Raising a lower bound for paired electrons, a few operators at a time: 8 electrons in 6 orbitals of the molecule C₄H₉ClO (SMILES COCCCCl)

The molecule C₄H₉ClO (SMILES COCCCCl, with its heavy atoms numbered from the left). Bond lengths in Å: O–C3 1.41; C3–C4 1.53. We keep 8 electrons in 6 localized RHF/6-31G orbitals, and freeze the other 50. Filled in the mean field: 1 = σ(O–C3), 2 = sp(O), 3 = σ(C3–C4), 4 = p(O). Empty: 5 = σ*(O–C3), 6 = σ*(C3–C4).

We keep only the states in which every orbital is empty or holds a pair (seniority zero), so that each orbital is a pseudospin. Let b_p remove the pair from orbital p, and n_p = b_p†b_p. Operators on different orbitals commute, b_p b_p = 0 and b_p b_p† = 1 − n_p. Then H = Σ ε_p n_p + Σ_(p<q) [V_pq n_p n_q + K_pq (b_p†b_q + b_q†b_p)], where ε is the energy of a pair, V the repulsion of two pairs and K the exchange integral. It is defined by these rounded values, in millihartree, and any others are zero.
ε1 = −8885, ε2 = −8405, ε3 = −5901, ε4 = −7960, ε5 = −6449, ε6 = −4117
V12 = 2258, V13 = 1525, V14 = 2415, V15 = 2387, V16 = 1543, V23 = 1099, V24 = 2651, V25 = 2008, V26 = 1085, V34 = 1116, V35 = 1699, V36 = 2205, V45 = 2124, V46 = 1118, V56 = 1720
K12 = 34, K13 = 11, K14 = 55, K15 = 180, K16 = 12, K23 = 1, K24 = 94, K25 = 36, K26 = 3, K35 = 22, K36 = 154, K45 = 24, K46 = 1, K56 = 26

E₀ is the lowest energy of this H for 4 pairs. Leaving out states can only raise the energy, so a lower bound for this H is not one for the whole active space. ⟨H⟩ is linear in the moments, the expectation values of normal-ordered products. As H is real, we can take the state to be real, so that a product and its adjoint have the same moment. Minimizing ⟨H⟩ over all values of the moments that meet a chosen set of necessary conditions is a semidefinite program, and gives a lower bound (the moment or sum-of-squares hierarchy, or bootstrap).

The conditions that we impose are:
- Products of occupations have the moments of some probability distribution over determinants with 4 pairs. Any other moment has the box bounds ±0.5.
- The square O†O has ⟨O†O⟩ ≥ 0 for every real combination O of the operators in a chosen basis, so that their moment matrix ⟨A†B⟩ is positive semidefinite. The basis can hold products of b, b† and n on up to two orbitals. The matrix has a block for each change in the number of pairs: b (with nb), b† (with nb†), b†b (with 1, n and nn), bb and b†b†. A moment enters the program when it first appears in H or in a condition, so a larger basis can bring new unknowns. So we test a candidate on the known part of its matrix, leaving out the operators whose products with it are new moments.

This H is small enough to diagonalize, so we do that first. To make a trial state, we take the main kets of the exact lowest state, and optimize and round their amplitudes. This trial state, which we don't normalize, gives an upper bound. Its kets list the orbitals that hold a pair.
ψ = 200|1 2 3 4⟩ − 17|2 3 4 5⟩ − 17|1 2 4 6⟩ − 3|1 3 4 5⟩ − 2|1 2 3 5⟩ + |2 4 5 6⟩
Its energy is U ≈ −20116.375, and its correlation energy, counted from its first ket, is 29. The orbitals hold 1.99, 2.00, 1.99, 2.00, 0.01 and 0.01 electrons. By the gap we mean U minus the lower bound, and by a gain or loss a rise or fall of the lower bound. We also use E₀ to judge our progress and decide when to stop.

We start with an empty basis. The bound is then −20740.

At each step we look for single operators or small groups that would rule out the current minimizer, and shortlist them, mainly by cheap estimates that use ψ. We try each candidate by solving again, and keep the one that raises the bound most per operator. Those that we show or work through are picked afterwards: the winner, and a sample that favours large gains and violations. Choices are made before rounding, and ties or very near ties are broken arbitrarily. Gains, losses and computed bounds follow from the rounded gaps, so a very small gain or loss shows as zero. Moments, matrix entries, weights and other diagnostics are each rounded from unrounded values, so they can disagree in the last digits, or show as zero when small. Numbers are computed in floating point unless they are called proved. Proved bounds are rounded outwards, and the windows between them come from the printed numbers, as do percentages. By the minimizer we mean the optimal moments, taken near their analytic centre if they aren't unique.

The dual solution is a certificate: it writes ⟨H⟩ as the bound plus nonnegative terms, such as weighted squares. A term's slack is its value in ψ, so the slacks add up to the gap and show where the bound, or ψ, falls short. In a tight certificate, an operator's square can therefore have a large weight only if the operator nearly annihilates ψ. A certificate's split into squares isn't unique, so squares that we quote in different places can come from different splits.

Step 1. The gap is 624. We try 12 candidates, and show 7.
Terms with most slack, taking at most one from each block: 360(0.5 + ⟨b1†b5⟩) has 150; 308(0.5 + ⟨b3†b6⟩) has 128; 188(0.5 + ⟨b2†b4⟩) has 94.
(a) The minimizer has ⟨b1†b2⟩ = −0.5 (0.00 in ψ; coefficient 68 in ⟨H⟩, counting every term with this moment), ⟨b1†b4⟩ = −0.5 (0.00 in ψ; coefficient 110 in ⟨H⟩), ⟨b2†b4⟩ = −0.5 (0.00 in ψ; coefficient 188 in ⟨H⟩), ⟨n1⟩ = 1, ⟨n2⟩ = 1 and ⟨n4⟩ = 1. For O = b1† + b2† + b4†,
⟨O†O⟩ = [1 − ⟨n1⟩] + [1 − ⟨n2⟩] + [1 − ⟨n4⟩] + 2⟨b1†b2⟩ + 2⟨b1†b4⟩ + 2⟨b2†b4⟩ = 0.00 + 0.00 + 0.00 − 1.00 − 1.00 − 1.00 = −3.00, against 0.01 in ψ.
Adding b1†, b2† and b4† would constrain ⟨b2†b4⟩, ⟨b1†b4⟩ and ⟨b1†b2⟩, whose box-bound terms have slack 94 + 55 + 34 = 183. They gain 183.
(b) The minimizer has ⟨b1†b3⟩ = −0.5 (0.00 in ψ; coefficient 22 in ⟨H⟩), ⟨b2†b3⟩ = −0.5 (0.00 in ψ; coefficient 2 in ⟨H⟩) and ⟨n3⟩ = 1. For O = b1† + b2† + b3†,
⟨O†O⟩ = [1 − ⟨n1⟩] + [1 − ⟨n2⟩] + [1 − ⟨n3⟩] + 2⟨b1†b2⟩ + 2⟨b1†b3⟩ + 2⟨b2†b3⟩ = 0.00 + 0.00 + 0.00 − 1.00 − 1.00 − 1.00 = −3.00, against 0.02 in ψ.
Adding b1†, b2† and b3† would constrain ⟨b1†b2⟩, ⟨b1†b3⟩ and ⟨b2†b3⟩, whose box-bound terms have slack 34 + 11 + 1 = 46. They gain 46.
Gains from other candidates: n1 and b1†b5 → 165; b1 and b5 → 158; b1†, b2† and b5† → 234; b1† and n1b5† → 165; b2† and n2b4† → 94.
We keep n1 and b1†b5. To see why b1†b5 and n1 go together, note that b1†b5|2 3 4 5⟩ = n1|1 2 3 4⟩. These kets have amplitudes −17 and 200 in ψ, so they cancel in b1†b5 + 0.085 n1. Its square averages to 0.000007 in ψ, against 0.0071 for b1†b5 alone. The new certificate has n1 in the square of b1†b5 + 0.09 n1, with weight 2085, and its cross terms with n1 supply all of the coefficient 360 of ⟨b1†b5⟩ in ⟨H⟩.

In tables, O combines the new operators, and perhaps some already in the basis, so that its square has a negative average at the minimizer.

Step 2. The gap is 459. We try 12 candidates, and show 7.
Terms with most slack: 308(0.5 + ⟨b3†b6⟩) has 128; 188(0.5 + ⟨b2†b4⟩) has 94; 110(0.5 + ⟨b1†b4⟩) has 55.
The off-diagonal moments that lower the minimizer's energy most, relative to ψ, are ⟨b3†b6⟩ = −0.5 (−0.08 in ψ; coefficient 308 in ⟨H⟩), ⟨b2†b4⟩ = −0.5 (0.00 in ψ; coefficient 188 in ⟨H⟩), ⟨b1†b4⟩ = −0.5 (0.00 in ψ; coefficient 110 in ⟨H⟩) and ⟨b2†b5⟩ = −0.5 (−0.01 in ψ; coefficient 72 in ⟨H⟩).
The minimizer has ⟨b2†b4⟩ = −0.5 (0.00 in ψ; coefficient 188 in ⟨H⟩), ⟨n2⟩ = 1 and ⟨n4⟩ = 1. For O = b2† + b4†,
⟨O†O⟩ = [1 − ⟨n2⟩] + [1 − ⟨n4⟩] + 2⟨b2†b4⟩ = 0.00 + 0.00 − 1.00 = −1.00, against less than 0.01 in ψ.
Adding b2† and b4† would constrain ⟨b2†b4⟩, whose box-bound term has slack 94. They gain 94.
Other candidates:
add | O | ⟨O†O⟩ | in ψ | gain
b1†b4 | b1†b4 + 0.4 n1 | −0.23 | 0.17 | 45
b1†b6 | b1†b6 + 0.4 n1 | −0.24 | 0.16 | 12
n3, b3†b6 | b3†b6 + 0.4 n3 | −0.24 | 0.10 | 141
b3, b5, b6 | b5 + b6 + 0.6 b3 | −1.8 | 0.27 | 185
b1†, b2†, b3† | b1† + b2† + b3† | −3.0 | 0.02 | 46
b2†, n2b4† | b2† + n2b4† | −1.0 | <0.01 | 94
We keep n3 and b3†b6. Note that b3†b6|1 2 4 6⟩ = n3|1 2 3 4⟩. These kets have amplitudes −17 and 200 in ψ, so they cancel in b3†b6 + 0.085 n3. Its square averages to 0.000007 in ψ, against 0.0071 for b3†b6 alone. The new certificate has n3 in the square of b3†b6 + 0.09 n3, with weight 1803, and its cross terms with n3 supply all of the coefficient 308 of ⟨b3†b6⟩ in ⟨H⟩.

Step 3. The gap is 318. We try 14 candidates, and show 8.
Terms with most slack: 188(0.5 + ⟨b2†b4⟩) has 94; 110(0.5 + ⟨b1†b4⟩) has 55; 72(0.5 + ⟨b2†b5⟩) has 35.
Off the diagonal, the energy is lowered most by ⟨b2†b4⟩ = −0.5 (0.00 in ψ; coefficient 188 in ⟨H⟩), ⟨b1†b4⟩ = −0.5 (0.00 in ψ; coefficient 110 in ⟨H⟩), ⟨b2†b5⟩ = −0.5 (−0.01 in ψ; coefficient 72 in ⟨H⟩) and ⟨b1†b2⟩ = −0.5 (0.00 in ψ; coefficient 68 in ⟨H⟩).
The minimizer has ⟨b1†b6⟩ = −0.5 (0.00 in ψ; coefficient 24 in ⟨H⟩), ⟨n1⟩ = 0.99, ⟨n6⟩ = 0.01 and ⟨n1n6⟩ = 0.01. For O = b1†b6 + 0.4 n1,
⟨O†O⟩ = [⟨n6⟩ − ⟨n1n6⟩] + 0.16⟨n1⟩ + 0.8⟨b1†b6⟩ = 0.00 + 0.16 − 0.40 = −0.24, against 0.16 in ψ.
Adding b1†b6 would bring in the new moments ⟨n1b5†b6⟩, ⟨n3b1†b6⟩ and ⟨n6b1†b3⟩, and constrain ⟨b5†b6⟩ and ⟨b1†b6⟩, whose box-bound terms have slack 26 + 12 = 38. It gains 10.
Other candidates:
add | O | ⟨O†O⟩ | in ψ | gain
1, b2†b4, b4†b1 | b2†b4 + b4†b1 + 0.7 | −0.91 | 0.49 | 145
b1†b3 | b1†b3 + 0.8 n1 − 0.5 n3 | −0.70 | 0.10 | 10
b1†b4 | b1†b4 + 0.4 n1 | −0.23 | 0.17 | 44
b3†b1 | b3†b1 + 0.8 n3 − 0.5 n1 | −0.70 | 0.10 | 10
b2, b4, b5 | b5 + 0.5 b2 + 0.5 b4 | −0.74 | 0.48 | 54
b1†, b2†, b4† | b1† + b2† + b4† | −3.0 | 0.01 | 183
n2b4†, n4b2† | n2b4† + n4b2† | −1.0 | <0.01 | 94
We keep b1†, b2† and b4†. The new certificate has b1† in the square of b4† + 0.62 b2† + 0.05 b1†, with weight 1184, and its cross terms with b1† supply all of the coefficient 110 of ⟨b1†b4⟩ in ⟨H⟩.

Step 4. The gap is 135.3. We try 21 candidates, and show 7.
Off the diagonal, the energy is lowered most by ⟨b2†b5⟩ = −0.5 (−0.01 in ψ; coefficient 72 in ⟨H⟩), ⟨b5†b6⟩ = −0.5 (0.00 in ψ; coefficient 52 in ⟨H⟩), ⟨b4†b5⟩ = −0.5 (−0.01 in ψ; coefficient 48 in ⟨H⟩) and ⟨b3†b5⟩ = −0.5 (0.00 in ψ; coefficient 44 in ⟨H⟩).
The minimizer has ⟨b2†b6⟩ = −0.5 (0.00 in ψ; coefficient 6 in ⟨H⟩), ⟨b4†b6⟩ = −0.5 (0.00 in ψ; coefficient 2 in ⟨H⟩), ⟨n2⟩ = 1, ⟨n4⟩ = 1, ⟨n6⟩ = 0.01 and ⟨b2†b4⟩ = 0. For O = b2† + b4† + 0.7 b6†,
⟨O†O⟩ = [1 − ⟨n2⟩] + [1 − ⟨n4⟩] + 0.49[1 − ⟨n6⟩] + 2⟨b2†b4⟩ + 1.4⟨b2†b6⟩ + 1.4⟨b4†b6⟩ = 0.00 + 0.00 + 0.49 + 0.00 − 0.70 − 0.70 = −0.91, against 0.49 in ψ.
Adding b6† would constrain ⟨b1†b6⟩, ⟨b2†b6⟩ and ⟨b4†b6⟩, whose box-bound terms have slack 12 + 3 + 1 = 16. It gains 13.8.
Other candidates:
add | O | ⟨O†O⟩ | in ψ | gain
b3†b2 | b3†b2 + 0.4 n3 | −0.23 | 0.17 | 0.8
b3†b5 | b3†b5 + 0.4 n3 | −0.24 | 0.16 | 18.5
b2, b5, b6 | b5 + b6 + 0.6 b2 | −1.8 | 0.36 | 58.1
b3† | b2† + b3† | −1.0 | 0.01 | 11.8
b3†, b5†, b6† | b2† + 0.9 b3† + 0.6 b5† + 0.4 b6† | −2.2 | 0.44 | 111.8
b5† | b2† + 0.4 b5† | −0.24 | 0.15 | 59.3
We keep b5†. Note that b1†|2 3 4 5⟩ = b5†|1 2 3 4⟩. These kets have amplitudes −17 and 200 in ψ, so they cancel in b1† + 0.085 b5†. Its square averages to 0.000005 in ψ, against 0.0071 for b1† alone. The new certificate has b5† in the square of b1† + 0.2 b2† + 0.13 b4† + 0.09 b5†, with weight 1992, and its cross terms with b5† supply all of the coefficient 72 of ⟨b2†b5⟩ in ⟨H⟩.

Step 5. The gap is 76.0. We try 20 candidates, and show 10.
Terms with most slack: 52(0.5 + ⟨b5†b6⟩) has 26; 44(0.5 + ⟨b3†b5⟩) has 22.
Off the diagonal, the energy is lowered most by ⟨b5†b6⟩ = −0.5 (0.00 in ψ; coefficient 52 in ⟨H⟩), ⟨b3†b5⟩ = −0.5 (0.00 in ψ; coefficient 44 in ⟨H⟩) and ⟨b1†b6⟩ = −0.5 (0.00 in ψ; coefficient 24 in ⟨H⟩).
The minimizer has ⟨b2†b6⟩ = −0.5 (0.00 in ψ; coefficient 6 in ⟨H⟩), ⟨b4†b6⟩ = −0.5 (0.00 in ψ; coefficient 2 in ⟨H⟩), ⟨n2⟩ = 1.00, ⟨n4⟩ = 1.00, ⟨n6⟩ = 0.01 and ⟨b2†b4⟩ = 0.00. For O = b2† + b4† + 0.7 b6†,
⟨O†O⟩ = [1 − ⟨n2⟩] + [1 − ⟨n4⟩] + 0.49[1 − ⟨n6⟩] + 2⟨b2†b4⟩ + 1.4⟨b2†b6⟩ + 1.4⟨b4†b6⟩ = 0.00 + 0.00 + 0.49 + 0.00 − 0.70 − 0.70 = −0.91, against 0.49 in ψ.
Adding b6† would constrain ⟨b5†b6⟩, ⟨b1†b6⟩, ⟨b2†b6⟩ and ⟨b4†b6⟩, whose box-bound terms have slack 26 + 12 + 3 + 1 = 42. It gains 17.0.
Other candidates:
add | O | ⟨O†O⟩ | in ψ | gain
b1†b3 | b1†b3 + 0.8 n1 − 0.5 n3 | −0.70 | 0.10 | 10.8
b3†b1 | b3†b1 + 0.8 n3 − 0.5 n1 | −0.70 | 0.10 | 10.8
b3†b5 | b3†b5 + 0.4 n3 | −0.24 | 0.16 | 18.5
b3, b5, b6 | b5 + 0.9 b6 + 0.4 b3 | −1.2 | 0.11 | 44.3
b3† | b2† + b3† | −1.0 | 0.01 | 30.2
n1b6† | b1† + 0.4 n1b6† | −0.24 | 0.16 | 10.9
n5b3† | n5b3† + 0.4 b5† | −0.24 | 0.16 | 18.1
n5b6† | n5b6† + 0.4 b5† | −0.23 | 0.17 | 21.1
n5b6†, n6b5† | n5b6† + n6b5† | −1.0 | 0.01 | 25.6
We keep b3†.

Step 6. The gap is 45.8. We try 15 candidates, and show 9.
Slack in each block or other part of the certificate, leaving out any that rounds to zero: box bounds 42.0, b†b 0.2, b† 3.6.
Terms with most slack: 52(0.5 + ⟨b5†b6⟩) has 26; 24(0.5 + ⟨b1†b6⟩) has 12.
Off the diagonal, the energy is lowered most by ⟨b5†b6⟩ = −0.5 (0.00 in ψ; coefficient 52 in ⟨H⟩), ⟨b1†b6⟩ = −0.5 (0.00 in ψ; coefficient 24 in ⟨H⟩), ⟨b3†b5⟩ = −0.10 (0.00 in ψ; coefficient 44 in ⟨H⟩) and ⟨b3†b6⟩ = −0.096 (−0.084 in ψ; coefficient 308 in ⟨H⟩).
The minimizer has ⟨b1†b6⟩ = −0.5 (0.00 in ψ; coefficient 24 in ⟨H⟩), ⟨n1⟩ = 0.99 and ⟨n1n6⟩ = 0.01. For O = b1† + 0.4 n1b6†,
⟨O†O⟩ = [1 − ⟨n1⟩] + 0.16[⟨n1⟩ − ⟨n1n6⟩] + 0.8⟨b1†b6⟩ = 0.01 + 0.16 − 0.40 = −0.23, against 0.16 in ψ.
Adding n1b6† would bring in the new moments ⟨n1b2†b6⟩, ⟨n1b4†b6⟩ and ⟨n1b5†b6⟩, and constrain ⟨b1†b6⟩, whose box-bound term has slack 12.0. It gains 12.3.
Other candidates:
add | O | ⟨O†O⟩ | in ψ | gain
b1†b6 | b1†b6 + 0.4 n1 | −0.24 | 0.16 | 10.3
n5, b5†b6 | n5 + b5†b6 | −1.0 | 0.01 | 25.5
b6†b5, n6 | b6†b5 + n6 | −1.0 | 0.01 | 25.5
b5, b6 | b5 + b6 | −1.0 | 0.01 | 25.5
b6† | b2† + b4† + 0.7 b6† | −0.91 | 0.49 | 22.3
n2b6† | b2† + 0.4 n2b6† | −0.24 | 0.16 | 2.9
n5b6† | n5b6† + 0.4 b5† | −0.23 | 0.17 | 21.1
n5b6†, n6b5† | n5b6† + n6b5† | −1.0 | 0.01 | 25.5
We keep b6†. Note that b3†|1 2 4 6⟩ = b6†|1 2 3 4⟩. These kets have amplitudes −17 and 200 in ψ, so they cancel in b3† + 0.085 b6†. Its square averages to 0.000007 in ψ, against 0.0071 for b3† alone. The new certificate has b6† in the square of b3† + 0.09 b6† + 0.08 b1† + …, with weight 1795, and its cross terms with b6† supply all of the coefficient 308 of ⟨b3†b6⟩ in ⟨H⟩.

Step 7. The gap is 23.46. We try 15 candidates, and show 7.
Terms with most slack: 46(0.5 + ⟨b5†b6⟩) has 23.
(a) The minimizer has ⟨b5†b6⟩ = −0.5 (0.00 in ψ; coefficient 52 in ⟨H⟩), ⟨n5⟩ = 0.01, ⟨n6⟩ = 0.01 and ⟨n5n6⟩ = 0. For O = b6†b5 + n6,
⟨O†O⟩ = [⟨n5⟩ − ⟨n5n6⟩] + ⟨n6⟩ + 2⟨b5†b6⟩ = 0.01 + 0.01 − 1.00 = −0.98, against 0.01 in ψ.
Adding b6†b5 and n6 would bring in 4 new moments, and constrain ⟨b5†b6⟩, whose box-bound term has slack 23.1. They gain 22.76, though neither helps alone.
(b) For O = n5 + b5†b6,
⟨O†O⟩ = ⟨n5⟩ + [⟨n6⟩ − ⟨n5n6⟩] + 2⟨b5†b6⟩ = 0.01 + 0.01 − 1.00 = −0.98, against 0.01 in ψ.
Adding n5 and b5†b6 would bring in 4 new moments, and constrain ⟨b5†b6⟩, whose box-bound term has slack 23.1. They gain 22.76, though neither helps alone.
(c) For O = n6b5† + 0.4 b6†,
⟨O†O⟩ = [⟨n6⟩ − ⟨n5n6⟩] + 0.16[1 − ⟨n6⟩] + 0.8⟨b5†b6⟩ = 0.01 + 0.16 − 0.40 = −0.23, against 0.17 in ψ.
Adding n6b5† would bring in 4 new moments, and constrain ⟨b5†b6⟩, whose box-bound term has slack 23.1. It gains 18.93.
Gains from other candidates: the constant, n5 and b5†b6 → 22.76; b5 and b6 → 22.76; n5b6† → 18.86; n5b6† and n6b5† → 22.76.
We keep n6b5†.

Step 8. The gap is 4.53. We try 19 candidates, and show 11.
Terms with most slack: the square of n6b5† + 0.61 b3† + 0.39 b1† + 0.16 b6† + … with weight 218 has 4.1.
(a) The minimizer has ⟨b5†b6⟩ = −0.10 (0.00 in ψ; coefficient 52 in ⟨H⟩), ⟨n5⟩ = 0.01 and ⟨n6⟩ = 0.01. For O = b5 + b6,
⟨O†O⟩ = ⟨n5⟩ + ⟨n6⟩ + 2⟨b5†b6⟩ = 0.010 + 0.010 − 0.200 = −0.180, against 0.015 in ψ.
Adding b5 and b6 gains 3.83.
(b) The minimizer has ⟨n5n6⟩ = 0. For O = n5b6† + n6b5†,
⟨O†O⟩ = [⟨n5⟩ − ⟨n5n6⟩] + [⟨n6⟩ − ⟨n5n6⟩] + 2⟨b5†b6⟩ = 0.010 + 0.010 − 0.200 = −0.180, against 0.015 in ψ.
Adding n5b6† would bring in 4 new moments. It gains 3.83.
Gains from other candidates: b3†b5, b6†b3 and n6 → 3.49; b3†b5 and n3n6 → 3.69; n5 and b5†b6 → 3.83; b5†b6 → 1.97; b6†b5 and n6 → 3.83; n6b3 and n6b5 → 3.68; n3b5† → 3.33; n5b3† → 2.09; b3b6 and b5b6 → 3.68.
We keep n5b6†. The new certificate has n5b6† in the square of n6b5† + 0.98 n5b6†, with weight 24, and its cross terms with n5b6† supply 46 of the coefficient 52 of ⟨b5†b6⟩ in ⟨H⟩.

Step 9. The gap is 0.697. We try 18 candidates, and show 7.
Terms with most slack: the square of b3† + 0.49 b1† + 0.21 b4† + 0.17 n6b5† + … with weight 502 has 0.40.
(a) The minimizer has ⟨n6b3†b5⟩ = 0.0006 (0.0000 in ψ; coefficient 0 in ⟨H⟩) and ⟨n3n5⟩ = 0.0078 (0.0074 in ψ). For A = b3†b5 and B = n3n6,
⟨A†A⟩ = ⟨n5⟩ − ⟨n3n5⟩ = 0
⟨A†B⟩ = ⟨n6b3†b5⟩ = 0.00058, ⟨B†B⟩ = ⟨n3n6⟩ = 0
So O = A − B has ⟨O†O⟩ = −0.0012, against 0.00002 in ψ.
Adding b3†b5 and n3n6 would bring in 4 new moments. They gain 0.083, and separately they gain 0.006 and 0.000.
(b) The minimizer has ⟨b5†b6⟩ = −0.0077 (0.000 in ψ; coefficient 52 in ⟨H⟩), ⟨n3⟩ = 0.99, ⟨n5⟩ = 0.008, ⟨n6⟩ = 0.008, ⟨b3†b5⟩ = −0.011 and ⟨b3†b6⟩ = −0.086. For O = b6 + 0.7 b5 + 0.1 b3,
⟨O†O⟩ = ⟨n6⟩ + 0.49⟨n5⟩ + 0.01⟨n3⟩ + 1.4⟨b5†b6⟩ + 0.2⟨b3†b6⟩ + 0.14⟨b3†b5⟩ = 0.0080 + 0.0039 + 0.0099 − 0.0108 − 0.0172 − 0.0015 = −0.0077, against 0.0039 in ψ.
Adding b3, b5 and b6 gains 0.350.
(c) The minimizer has ⟨n3n5⟩ = 0.0078 (0.0074 in ψ) and ⟨b3†b5⟩ = −0.011 (0.000 in ψ; coefficient 44 in ⟨H⟩). For A = n5b3†, B = n5b6† and C = b5†,
⟨A†A⟩ = ⟨n5⟩ − ⟨n3n5⟩ = 0
⟨A†B⟩ = ⟨n5b3†b6⟩ = −0.0006, ⟨B†B⟩ = ⟨n5⟩ − ⟨n5n6⟩ = 0.008
⟨A†C⟩ = ⟨b3†b5⟩ = −0.011, ⟨B†C⟩ = ⟨b5†b6⟩ = −0.01, ⟨C†C⟩ = 1 − ⟨n5⟩ = 0.99
So O = A + 0.1B + 0.01C has ⟨O†O⟩ = −0.00018, against 0.00011 in ψ.
Adding n5b3† would bring in the new moments ⟨n5b1†b3⟩, ⟨n5b2†b3⟩ and ⟨n5b3†b4⟩. It gains 0.009.
Gains from other candidates: b3†b5 → 0.006; b5†b1, n5 and b5†b6 → 0.290; b5†b3, n5 and b5†b6 → 0.344; b6†b3, b6†b5 and n6 → 0.350.
We keep b3, b5 and b6. Note that b6|1 2 4 6⟩ = b3|1 2 3 4⟩. These kets have amplitudes −17 and 200 in ψ, so they cancel in b6 + 0.085 b3. Its square averages to 0.000007 in ψ, against 0.0071 for b6 alone. The new certificate has b3 in the square of b6 + 0.13 b5 + 0.09 b3, with weight 174.

With 15 operators added, the bound is −20116.722 and the gap is 0.347. We stop here, because little is left to gain in this way.

Gains from completing one block: b†b → 0.123; b → 0.123; b† → 0.090; bb → 0.002; b†b† → 0.086.
Putting every allowed operator into the basis would leave a gap of 0.224.

To see which of the first 8 choices still matter, we take each out of the final basis in turn:
operators | gain when added | loss if removed now
n1, b1†b5 | 165 | 0.000
n3, b3†b6 | 141 | 0.000
b1†, b2†, b4† | 183 | 270.3
b5† | 59.3 | 64.8
b3† | 30.2 | 15.43
b6† | 22.3 | 18.98
n6b5† | 18.93 | 0.000
n5b6† | 3.83 | 0.000

For a proof in whole numbers, we take the conditions that we chose, and leave out operators or split blocks wherever that loses little. We then search for whole numbers near their sum-of-squares certificate for 20⟨H⟩, by lattice reduction and simulated annealing, having found nothing good enough for 10⟨H⟩. Each Gram matrix Z below is given by its lower triangle. It is positive semidefinite, since in Gaussian elimination every pivot is positive, and so Σ Z_AB ⟨A†B⟩ ≥ 0.

b6: 3503
b5: 466 90
b3: 312 42 28
Pivots: 3503, 28, 0.20

b2†: 42767
b1†: 680 41590
b3†: 20 220 32530
b4†: 1880 1100 0 28010
b5†: 720 3600 398 480 331
b6†: 60 240 2768 20 54 237
Pivots: 42767, 41579, 32529, 27900, 0.21, 0.22

Subtract the averages of all these from 20⟨H⟩. For example, these coefficients of 20⟨H⟩ split as follows:
⟨b1†b2⟩: 1360 = 1360 (b†)
⟨b1†b3⟩: 440 = 440 (b†)
⟨b1†b4⟩: 2200 = 2200 (b†)
⟨b1†b5⟩: 7200 = 7200 (b†)
⟨b1†b6⟩: 480 = 480 (b†)
⟨b2†b4⟩: 3760 = 3760 (b†)
⟨b2†b5⟩: 1440 = 1440 (b†)
⟨b3†b6⟩: 6160 = 624 (b) + 5536 (b†)
⟨b4†b5⟩: 960 = 960 (b†)
The part of the remainder that has only occupations is −145465 − 136110⟨n1⟩ − 125333⟨n2⟩ − 85518⟨n3⟩ − 131190⟨n4⟩ − 128739⟨n5⟩ − 85606⟨n6⟩ + 45160⟨n1n2⟩ + 30500⟨n1n3⟩ + 48300⟨n1n4⟩ + 47740⟨n1n5⟩ + 30860⟨n1n6⟩ + 21980⟨n2n3⟩ + 53020⟨n2n4⟩ + 40160⟨n2n5⟩ + 21700⟨n2n6⟩ + 22320⟨n3n4⟩ + 33980⟨n3n5⟩ + 44100⟨n3n6⟩ + 42480⟨n4n5⟩ + 22360⟨n4n6⟩ + 34400⟨n5n6⟩.
Its lowest values on determinants are −402336 on n1n2n3n4, −402305 on n2n3n4n5, −402304 on n1n2n4n6, −402213 on n2n4n5n6, −401702 on n1n3n4n5 and −401645 on n1n2n3n5.
Every other moment cancels.
So E₀ ≥ −402336/20. The computed bound was −20116.722, so this shorter proof gives up 0.078.

With the trial state, we have proved −20116.800 ≤ E₀ ≤ −20116.375, a window of 0.425, or 1.5% of ψ's correlation energy. Our earlier diagonalization gave E₀ ≈ −20116.599, so the lower bound is off by 0.201 and the upper by 0.224.